A spin-1 Coulomb problem with Rashba coupling, in a Zeeman field

In effective atomic units, H = ½p² + 0.2(S_xp_y − S_yp_x) − ½S_z − 1/r, with spin-1 matrices S. Enclose E, the lowest level with J_z = L_z + S_z = 0 and odd parity in z, in the 3D continuum.

Bounds are rounded outwards (lower ones down, upper ones up), and each ε up to which W ≥ 0 is proved is rounded down. Gaps and percentages come from the printed numbers.

Without the attraction, H₀ has the lowest band ½p² − √((0.2p_y)² + (0.2p_x)² + 0.5²). At its minimum the spin lies along the field, and the energy is E₀ = −0.5.

Absorbing the coupling into a matrix gauge field costs at most (0.04 + 0.04)/2, so the diamagnetic inequality in z > 0 gives E ≥ −0.125 − 0.04 − 0.5 = −0.665. Giving 0.46p² to the attraction puts its lowest level in this sector, n = 2, at −0.125/0.92. Then the band of H₀ − 0.46p² starts at −0.5. Together, E ≥ −0.63587. From above, the trial function r e^(−λr) with nℓ, m, spin = 2p, 0, 0 has ⟨H⟩ = 0.5λ² − 0.5λ, and λ = 0.5 gives E ≤ −0.125.

To prove E ≥ ε, show that H − ε has no negative eigenvalue. For a share t of the kinetic energy, write H − ε = [t(p² + λ²)/2 − 1/r] + W. The bracket is diagonal in the Sturmians, which are Coulomb functions with the common exponent λ and ⟨1/r⟩ = 1. Its entries are tλn − 1, with n = radial nodes + ℓ + 1, so only the first few are negative. If W ≥ 0, then W ≥ WP(PWP)⁻¹PW for any projector P (Aronszajn), and with P on a few Sturmians that leaves a finite matrix. For one function φ, with w = ⟨s, Wφ⟩ on each Sturmian s, the determinant changes sign, so that one negative eigenvalue is lifted, if ⟨φ, Wφ⟩ + Σw²/(tλn − 1) < 0. Sturmians left out of a table have w = 0.

Take t = 0.9, λ = 0.4 and ε = −0.573. Then the band of H₀ − 0.45p² starts at −0.5. That is at least ε + tλ²/2 = −0.501, so W ≥ 0. For the single Sturmian φ with nℓ, m, spin = 2p, 0, 0, which S_z annihilates,
  Wφ = [0.08/r + 0.493 + 0.2(S_xp_y − S_yp_x)]φ.
The table has each operator's element between s and φ at λ = 1. By scaling, w is their sum with the weights 0.493/0.4 = 1.2325 and 0.2, plus 0.08 for s = φ.
s (nℓ, m, spin) | overlap | S_xp_y − S_yp_x | w | tλn − 1 | w²/(tλn − 1)
2p, 0, 0 | 2 | 0 | 2.545 | −0.28 | −23.13
3p, 0, 0 | −1 | 0 | −1.233 | 0.08 | 19.00
3d, 1, −1 | 0 | −1 | −0.2000 | 0.08 | 0.5000
3d, −1, +1 | 0 | −1 | −0.2000 | 0.08 | 0.5000
The last column and ⟨φ, Wφ⟩ = 2.545 add up to −0.59 < 0. That lifts the bracket's only negative entry, so E ≥ −0.573.

Now P takes all Sturmians with n ≤ N. The upper bound is Rayleigh–Ritz's in the same shells, with its own λ, and both are checked in interval arithmetic.
N | functions | λ | t | lower | upper | gap/binding | seconds, given λ
2 | 1 | 0.4 | 0.9 | −0.573 | −0.12 | 7.7 | 0.008
3 | 4 | 0.35 | 0.93 | −0.5630 | −0.55767 | 0.091 | 0.009
4 | 8 | 0.4 | 0.73 | −0.55867 | −0.558406 | 0.0045 | 0.009
6 | 21 | 0.4 | 0.73 | −0.5584823 | −0.55847791 | 7.5e-5 | 0.01
8 | 40 | 0.5 | 0.46 | −0.558478810 | −0.558478715 | 1.6e-6 | 0.01
11 | 80 | 0.5 | 0.46 | −0.55847875462 | −0.55847875447 | 2.6e-9 | 0.01
The binding energy obeys 0.05847875447 ≤ E₀ − E ≤ 0.05847875462, and relative gaps use its lower end. The earlier lower bounds fall short of the best upper one by 182% (diamagnetic inequality), 132% (shared kinetic energy) and 25% (one-function projection).

Perturbation theory from −1/8 adds −0.04 (ℓ = 2) at second order. Its total, −0.165, is above the best upper bound by 673% of the binding energy.

Keeping only the lowest angular momenta, at N = 6 and the same λ, with t searched afresh:
max ℓ | its weight in ψ at N = 11 (uncertified) | lower | upper
1 | 0.0052 | −0.568 | −0.12
2 | 0.9928 | −0.5641 | −0.55768
3 | 0.0015 | −0.558530 | −0.558451
4 | 4.4e-4 | −0.5584855 | −0.5584774

At N = 6 and λ = 0.4, a small t leaves more Sturmians with tλn < 1, and a large t makes W ≥ 0 fail sooner:
t | 1/(tλ) | W ≥ 0 is proved up to ε = | lower
0.07 | 35.7 | −0.50560 | none found
0.2 | 12.5 | −0.51600 | none found
0.4 | 6.25 | −0.53200 | −0.558545
0.73 | 3.42 | −0.55840 | −0.5584823
0.86 | 2.91 | −0.56880 | −0.5689

The best Ritz function's moments (uncertified), with the first trial's in brackets, are ⟨1/r⟩ ≈ 0.118 (0.250), ⟨r⟩ ≈ 9.96 (5.00), ⟨S_xp_y − S_yp_x⟩ ≈ −0.0310 (0) and ⟨S_z⟩ ≈ 0.993 (0).

Other levels, bounded the same way:
sector | level | lower | upper | level − E ≥ | ≤
J_z = 1, even in z | 1 | −1.010532 | −1.010522 | −0.452054 | −0.452043
J_z = 0, even in z | 1 | −0.653993 | −0.653992 | −0.095515 | −0.095513
J_z = 2, even in z | 1 | −0.631592 | −0.631591 | −0.073114 | −0.073112

The sector's lowest level of H + gS_z is concave in g, and its slope is the mean ⟨S_z⟩. So the chords between lower bounds at ±g and E ≤ −0.55847875447 enclose that mean.
g | lower at g | lower at −g | mean ≥ | ≤
0.1 | −0.45936143394 | −0.65792923682 | 0.9911 | 0.9946
0.01 | −0.54854809618 | −0.56841256556 | 0.99306 | 0.99339
0.002 | −0.55649236365 | −0.56046527163 | 0.993195 | 0.993259